Free energy of a spin-1/2 Heisenberg cluster of seven sites

Quantum spins a, b, c, d, e, f, g of size 1/2 have H = ΣJ S·S′ = a·b + a·c + a·e + a·f + b·c + b·f + c·d + c·f + d·e + d·g. With ħ and Boltzmann's constant 1, bound F = −T ln Z at T = 1.

Bounds are rounded outwards (lower ones down, upper ones up), and the gaps between them come from the printed numbers.

There are 2⁷ = 128 states. With X = S(S + 1) = 3/4, the means mₙ of Hⁿ over them are m₁ = 0, m₂ = ΣJ²XX′/3 = (10×(3/4)²)/3 = 15/8 and, with four triangles, abc, abf, acf and bcf, m₃ = (2/3)ΣΠ(JX) − ΣJ³XX′/6 = (2/3)(4×27/64) − (45/8)/6 = 3/16. Exact integer traces give the next ones as 33/4, 15/64, 5859/128, −4683/512.

Adding angular momenta, a·(b + c + e + f) ≥ −3/2, (b·c + b·f + c·f) ≥ −3/4 and d·(c + e + g) ≥ −5/4, so H ≥ −7/2. Parallel spins give the ceiling 5/2.

Z/128 is the mean over the spectrum of φ(x) = exp(−x), whose derivatives alternate in sign. A Gauss, Radau or Lobatto rule replaces the spectrum by a few weighted nodes with the same first K moments. It fixes none, one or both of those two ends as nodes, and the others are the roots of an orthogonal polynomial. By Hermite's remainder it overestimates Z if it has a node at −7/2, and otherwise underestimates it.
K = 2: Radau gives (15/113) φ(−7/2) + (98/113) φ(15/28) ≈ 4.3959 + 0.5076, so F ≥ −6.442.
   Radau gives (10/13) φ(−3/4) + (3/13) φ(5/2) ≈ 1.6285 + 0.0189, so F ≤ −5.351.
K = 3: Lobatto gives (15/256) φ(−7/2) + 0.7673 φ(−3/10) + (39/224) φ(5/2) ≈ 1.940 + 1.036 + 0.014, so F ≥ −5.948.
   Gauss, from the roots of 40x² − 4x − 75, gives 0.518245 φ((1 − √751)/20) + 0.4818 φ((1 + √751)/20) ≈ 1.9404 + 0.1164, so F ≤ −5.573.
K = 4: Radau, from the roots of 1716x² − 1580x − 2463, gives 0.03132 φ(−7/2) + 0.61536 φ(−0.82308) + 0.3533 φ(1.744) ≈ 1.037 + 1.401 + 0.062, so F ≥ −5.769.
   Radau, from the roots of 660x² + 940x − 483, gives 0.29884 φ(−1.825) + 0.57524 φ(0.4010) + 0.12592 φ(5/2) ≈ 1.854 + 0.385 + 0.010, so F ≤ −5.662.
K = 5: Lobatto, from the roots of 17248x² + 10450x − 16857, gives 0.016766 φ(−7/2) + 0.41300 φ(−1.3369) + 0.46058 φ(0.73104) + 0.10965 φ(5/2) ≈ 0.555 + 1.572 + 0.222 + 0.009, so F ≥ −5.710.
   Gauss, from the roots of 2012x³ + 402x² − 8893x − 1131, gives 0.19015 φ(−2.141) + 0.57757 φ(−0.1269) + 0.23228 φ(2.068) ≈ 1.618 + 0.656 + 0.029, so F ≤ −5.686.
K = 6: Radau, from the roots of x³ − 0.6246x² − 3.661x + 0.6211, gives 0.009772 φ(−7/2) + 0.27724 φ(−1.7175) + 0.5180 φ(0.1662) + 0.1950 φ(2.176) ≈ 0.324 + 1.544 + 0.439 + 0.022, so F ≥ −5.698.
   Radau, from the roots of x³ + 1.73761x² − 2.22976x − 1.68753, gives 0.12455 φ(−2.3770) + 0.49365 φ(−0.58150) + 0.2903 φ(1.221) + 0.09145 φ(5/2) ≈ 1.3417 + 0.8830 + 0.0856 + 0.0075, so F ≤ −5.692.

Twenty traces took <0.01 s. Gaps are relative to −T ln 128 − F, which is 0.842 at the last row's midpoint.
K | F ≥ | F ≤ | gap
6 | −5.6974 | −5.6926 | 0.57%
7 | −5.69479 | −5.69396 | 0.099%
8 | −5.69440 | −5.69425 | 0.018%
9 | −5.694305 | −5.694287 | 0.0021%
10 | −5.6942954 | −5.6942931 | 0.00027%
11 | −5.69429383 | −5.69429361 | 2.6×10⁻⁵%
For the lower bound at K = 6, the bond-by-bond floor −15/2 gives −5.7204, and the floor −2.96 from a certified diagonalization gives −5.6958.

The susceptibility has χT = tr M²e^(−H/T)/Z, with M = ΣSᶻ. The same rules bound that trace, on the spectrum weighted by M², and it is divided by the opposite bound on Z. The mean of M² over all states is ΣX/3 = 7/4, that of M²H is (2/9)ΣJXX′ = 5/4, and higher powers of H give 129/32, 413/64, 313/16, 9395/256. With K = 12:
T | F ≥ | F ≤ | χT ≥ | χT ≤
4 | −19.640 | −19.639 | 1.462 | 1.463
2 | −10.156 | −10.155 | 1.227 | 1.228
1 | −5.695 | −5.694 | 0.891 | 0.892
1/2 | −3.846 | −3.845 | 0.540 | 0.541
1/4 | −3.240 | −3.235 | 0.30 | 0.33